The Hartree–Fock weight in morpholine, from energy moments

Morpholine, C₄H₉NO, has the SMILES C1COCCN1, whose order numbers its heavy atoms. The conformer taken has these (x, y, z) in Å and their images under x → −x: C1 (−1.21, −0.23, 0.58), C2 (−1.17, 0.23, −0.88), O3 (0, −0.24, −1.53), N6 (0, 0.27, 1.25), H on C1 (−1.28, −1.34, 0.60), H on C1 (−2.09, 0.18, 1.08), H on C2 (−2.02, −0.18, −1.44), H on C2 (−1.22, 1.33, −0.91), H on N6 (0, −0.02, 2.22). Ĥ is the Coulomb Hamiltonian of 8 electrons (40 more are frozen) in 8 orbitals: 9a″² 13a′² 14a′² 15a′² of Hartree–Fock (RHF) in cc-pVDZ, and the span of their 4 most occupied MP2 natural virtuals. Its rounded integrals define a finite-basis problem, not the continuum one. Energies are in mEh, with totals counted from E(RHF) = −286.018 Eh. The Fock levels are 9a″ −486 (33% on H), 13a′ −454 (42% on O3), 14a′ −411 (47% on O3), 15a′ −370 (63% on N6), 10a″ 652 (43% on N6), 16a′ 855, 17a′ 941 and 18a′ 956. Percentages are uncertified weights of orbitals on atoms (all H together) and, below, of vectors in excitations i → a of the RHF determinant (only the largest are listed).

ψ is the lowest of 924 ¹A′ states (in Cs), with energy E₀. Bound w = |⟨Φ|ψ⟩|², for the RHF determinant Φ, from its Lanczos coefficients a_k (diagonal) and b_k, which encode its energy moments, and a sharp floor under the second level. Bounds are rounded outwards. Widths are taken from the printed bounds; other table entries, intermediate steps and diagnostics use unrounded values.

As exceptions, (V/D)², the share of the variance and the share of the slack come from the printed numbers.

The second ¹A′ level (77% 9a″ → 10a″), rounded down, is β = 818. A verified Cholesky factorization of Ĥ − β plus a rank-one term proves that only ψ lies below it (this step needs the whole matrix, and is not timed below). So w is Φ's whole weight below 818. These are the heaviest excitations in ψ, each with the norm V and mean energy D of its part of ĤΦ, and the first-order weight (V/D)² (all uncertified):
excitation | coupling V | energy D | (V/D)² | weight in ψ
13a′ 14a′ → 16a′ 17a′ | 82 | 2136 | 0.0015 | 0.0012
14a′² → 17a′² | 71 | 2120 | 0.0011 | 0.0010
9a″ 15a′ → 10a″ 18a′ | 66 | 1928 | 0.0012 | 0.00098
15a′² → 16a′ 18a′ | 60 | 2238 | 0.00072 | 0.00097
13a′ 14a′ → 17a′ 18a′ | 72 | 2251 | 0.0010 | 0.00090

Their V² make up 43% of the variance, b₁² = 240.92². With a₁ = 0, Cantelli's inequality gives w ≥ 818²/(818² + 240.92²) ≈ 0.920. Next, a₂ = 2166.67, so the Ritz values are 1083.335 ∓ √(1083.335² + 240.92²) = −26.47 and 2193.14. As E₀ is below the first, averaging (Ĥ − 2193.14)² in Φ gives w ≤ (240.92² + 2193.14²)/2219.61² ≈ 0.9881 (Gauss). For the other side, the pivots of the Lanczos matrix minus β start from d₁ = −818, with d₂ = 2166.67 − 818 + 240.92²/818 = 1419.6. Closing the chain with a* = β + b₂²/d₂ = 818 + 410.53²/1419.6 = 936.7 makes β an eigenvalue, with the levels −28.7, 818 and 2314.1 (Gauss–Radau) and the lowest eigenvector (1, −0.1192, 0.0507). No spectrum with these moments has less weight below β (Chebyshev–Markov–Stieltjes), so w ≥ 1/(1 + 0.1192² + 0.0507²) ≈ 0.9834.

Repeating this for 6 steps (2 ms to find a_k and b_k), the lowest levels also enclose E₀ (Lehmann, Ritz). The last column uses the uncertified w = 0.98705:
k | a_k | b_k | d_k | a* | E₀ ≥ | E₀ ≤ | w ≥ | w ≤ | width/(1 − w)
1 | 0 | 241 | −818 | 747 | −71.0 | 0 | 0.920 | 1 | 6.2
2 | 2167 | 411 | 1420 | 937 | −28.8 | −26.4 | 0.9834 | 0.9881 | 0.36
3 | 3390 | 1184 | 2453 | 1389 | −27.32 | −27.06 | 0.98669 | 0.98736 | 0.052
4 | 2729 | 1258 | 1339 | 1999 | −27.230 | −27.175 | 0.98695 | 0.98715 | 0.015
5 | 4280 | 1812 | 2280 | 2259 | −27.209 | −27.195 | 0.987033 | 0.987088 | 0.0042
6 | 3567 | 1392 | 1308 | 2298 | −27.2051 | −27.2019 | 0.987047 | 0.987063 | 0.0012

At k = 3, 54% of the slack is in the lower bound, whose spectrum puts 0.0013 at 818. The true second level has 0.00015, and the heaviest excited levels have 0.0026 at 2022 (17% 9a″ 15a′ → 10a″ 18a′), 0.0011 at 2226 (25% 13a′ 14a′ → 16a′ 17a′) and 0.0036 at 2307 (45% 13a′ 14a′ → 17a′ 18a′), uncertified. Lowering β to 395 or 142 would leave w ≥ 0.9853 or 0.9778. Knowing E₀ = −27.20 would give Eckart's w ≥ 818/845.20 ≈ 0.967, and Gordon's w ≤ 1/(1 + (27.20/240.92)²) ≈ 0.988, and then [0.98656, 0.98715] at k = 2, [0.986996, 0.987070] at k = 3 and [0.987042, 0.987059] at k = 4.